Exact dimer ground states of a spin-½ chain with two dimers per cell

Each cell n ∈ ℤ has spins aₙ, bₙ, cₙ and dₙ of length ½ (ħ = 1), in that order. With Tₙ = aₙ + bₙ and Uₙ = cₙ + dₙ,

H = D + λV, D = Σₙ [0.5 Tₙ² + Uₙ²], V = Σₙ [cₙ·Tₙ₊₁ + dₙ·Tₙ₊₁ + cₙ·Tₙ].

Singlets on these dimers have energy 0. Bracket the range −λ₋ ≤ λ ≤ λ₊ in which no state is lower.

Bounds are rounded outwards (lower ones down, upper ones up). Percentages come from the printed bounds.

If C is a spin, or a sum of spins, outside a dimer of total spin T, and has length at most ℓ, then −r T²/2 ≤ C·T ≤ ℓ T²/2, with r = 1 for ℓ = ½ and ℓ + 1 otherwise, the triplet being the worst case. H ≥ 0 as long as each dimer's term in D pays for its terms in λV.

For λ > 0, the terms of V, grouped by dimer, obey (cₙ₋₁ + dₙ₋₁ + cₙ)·Tₙ ≥ −(5/2) Tₙ²/2, so λ₊ ≥ 2/5. H is also the sum of the translates of

0.47 T₂² + 0.03 T₃² + 0.67 U₁² + 0.33 U₂² + λ[0.66 c₁·T₂ + 0.34 c₂·T₃ + 0.84 d₁·T₂ + 0.16 d₂·T₃ + c₂·T₂],

which on c₁…b₃ first turns negative at |λ| = 1.1848 for total spin 0, 1.1850 for 1, 1.2799 for 2 and 3.9499 for 3 (and no sooner for any other), so λ₊ ≥ 1.184.

Any state with ⟨λV⟩ < 0 wins once |λ| > ⟨D⟩/|⟨V⟩|. Trial states that gained little or nothing are left out. As a product state that repeats every cell, couple b₁ with c₁ to a singlet, so that ⟨b₁·c₁⟩ = −3/4; likewise d₁ with a₂. Per cell this has ⟨D⟩ = 9/4 and ⟨V⟩ = −3/2, so λ₊ ≤ 3/2. The best state of a finite run, with singlets elsewhere, gives λ₊ ≤ 1.3476 on c₁…d₂ (total spin 0) and 1.3175 on c₁…d₃ (0). Matrix-product states of bond dimension χ give λ₊ ≤ 2.6262/2.1215 ≤ 1.2379 (χ = 4) and 2.3955/1.9885 ≤ 1.2047 (χ = 8). Sharing each term among its copies in a cluster, equally or optimally, gives these lower bounds on λ₊:

best cluster tried of each length | equal shares | optimized | short of 1.2047 by | time
c₁…c₂ | 0.9999 | 0.9999 | 17% | 0.01 s
c₁…d₂ | 0.883 | 1.139 | 5.5% | 0.03 s
a₁…c₂ | 0.9999 | 1.165 | 3.3% | 0.03 s
c₁…b₃ | 0.9999 | 1.184 | 1.7% | 0.05 s
c₁…c₃ | 0.9999 | 1.193 | 0.97% | 0.07 s
c₁…d₃ | 1.022 | 1.194 | 0.89% | 0.1 s
b₁…d₃ | 1.022 | 1.194 | 0.89% | 0.5 s
c₁…b₄ | 1.086 | 1.2006 | 0.34% | 3 s

So 1.2006 ≤ λ₊ ≤ 1.2047. The lower bound comes from the row c₁…b₄, and the upper from the state with χ = 8, by separate certificates that are not printed.

For λ < 0, the terms of −V, grouped by dimer, obey −(cₙ₋₁ + dₙ₋₁ + cₙ)·Tₙ ≥ −(3/2) Tₙ²/2, so λ₋ ≥ 2/3. H is also the sum of the translates of

0.5 T₂² + U₁² + λ[c₁·T₂ + d₁·T₂ + c₂·T₂],

which on c₁…c₂ first turns negative at |λ| = 2.0000 for total spin 3/2 and 2.0000 for 5/2 (and no sooner for any other), so λ₋ ≥ 2.

As a product state that repeats every cell, point a₁, b₁, c₁, d₁ up. Per cell this has ⟨D⟩ = 3 and ⟨V⟩ = 3/2, so λ₋ ≤ 2. So λ₋ = 2 exactly.